Sharing out the kinetic energy in LiH₈¹⁰⁺ as an octagonal pyramid

Nuclei 1–8 (charge 1) are at height z = 0, 1.3 from the z axis, at azimuths 0°, 45°, …, 315°; nucleus 9 (charge 3) is at (0,0,1.2). They are held fixed. An electron in ℝ³, at distances r₁, …, r₉ from them, has H = −½Δ − 1/r₁ − … − 1/r₈ − 3/r₉ in atomic units. How well do fragments of fewer than 9 nuclei bound its ground energy E from below?

Bounds are rounded outwards (lower ones down, upper ones up). Gaps, and the percentages of them closed, come from the printed bounds.

The point group C₈v makes the sites within {1–8} equivalent. The distances are
site | to 1–8 | to 9
1 | 0.995 (×2), 1.84 (×2), 2.40 (×2), 2.6 | 1.77
9 | 1.77 (×8) | –

If H is an average of Hamiltonians with charges on fewer sites, E is at least the average of their ground energies, since H's ground state is a trial state for each of these fragments. If each fragment's weight is shared among its images under C₈v, it's enough to match the total charges 8 on {1–8} and 3 on {9}. Single atoms do best with charge 11 each and the weights 8/11 and 3/11, which gives E ≥ −60.5. For more sites, a search with linear programs picks weights, and charges in steps of 0.5. Beyond pairs it skips some sets of sites, favouring the most spread out. Pairs are certified in spheroidal coordinates, larger fragments by Birman–Schwinger.

With nearest-neighbour pairs:
−½Δ − 5.5/r₁ − 5.5/r₂ (sites 0.995 apart) ≥ −21.19, weight 5/11
−½Δ − 5.5/r₁ − 5.5/r₉ (sites 1.77 apart) ≥ −18.26, weight 6/11
The charges add up: (5/11)(11) + (6/11)(5.5) = 8 on {1–8}; (6/11)(5.5) = 3 on {9}. So E ≥ −(5/11)(21.19) − (6/11)(18.26) ≥ −19.60.

With all pairs:
−½Δ − 5.5/r₁ − 5.5/r₅ (sites 2.6 apart) ≥ −17.25, weight 5/11
−½Δ − 5.5/r₁ − 5.5/r₉ (sites 1.77 apart) ≥ −18.26, weight 6/11
The charges add up: (5/11)(11) + (6/11)(5.5) = 8 on {1–8}; (6/11)(5.5) = 3 on {9}. So E ≥ −(5/11)(17.25) − (6/11)(18.26) ≥ −17.81.

With triples:
−½Δ − 3.5/r₁ − 3.5/r₃ − 3.5/r₆ (sites 1.84, 2.40, 2.40 apart) ≥ −9.67, weight 4/21
−½Δ − 3.5/r₁ − 3.5/r₅ − 3.5/r₉ (sites 2.6, 1.77, 1.77 apart) ≥ −10.19, weight 10/21
−½Δ − 4/r₁ − 4/r₅ − 4/r₉ ≥ −12.64, weight 1/3
The charges add up: (4/21)(10.5) + (10/21)(7) + (1/3)(8) = 8 on {1–8}; (10/21)(3.5) + (1/3)(4) = 3 on {9}. So E ≥ −(4/21)(9.67) − (10/21)(10.19) − (1/3)(12.64) ≥ −10.91.

With quadruples:
−½Δ − 2.5/r₁ − 2.5/r₃ − 3/r₆ − 3/r₉ (sites 1.84, 2.40, 1.77, 2.40, 1.77, 1.77 apart) ≥ −9.22, weight 1
Its images average to H, so E ≥ −9.22.

All 9 nuclei together, with 17 Sturmian shells each, give −9.143 ≤ E ≤ −9.081 in 3.8 s. Gaps are measured from −9.081.
fragments | site sets tried | lower | gap/(−E) | previous gap closed | added time
atoms | 2 | −60.5 | 566% | – | –
nearest-neighbour pairs | 2 | −19.60 | 116% | 80% | 90 ms
all pairs | 5 | −17.81 | 96% | 17% | 0.2 s
triples | 5 | −10.91 | 20% | 79% | 20 s
quadruples | 5 | −9.22 | 1.5% | 92% | 13 s
About 47% of the last gap is slack in the fragments' own floors, judging by uncertified energies.

By weight, the chosen pairs are 2.15 apart, against 1.85 over all 36 pairs. Searching again without one pair and its equivalents takes −17.81 to −26.05 for {1,9} and −17.88 for {1,5}. The pair bound lets each fragment choose its own state, with these uncertified moments:
state | ⟨−½Δ⟩ | ⟨1/r⟩ at 1–8 | ⟨1/r⟩ at 9
{1,5}, charges 5.5, 5.5 | 15.1 | 2.94 | –
{1,9}, charges 5.5, 5.5 | 15.0 | 3.02 | 3.02
all 9 | 4.2 | 0.593 | 2.86
On average they pay 15.0 of kinetic energy for 32.8 of attraction, where the real state pays 4.2 for 13.3.

The nuclei repel by at least 30.82, so the −19.60 from nearest-neighbour pairs, unlike the atoms' bound, puts this geometry above −4.5, the energy of Li²⁺ and 8 distant bare nuclei.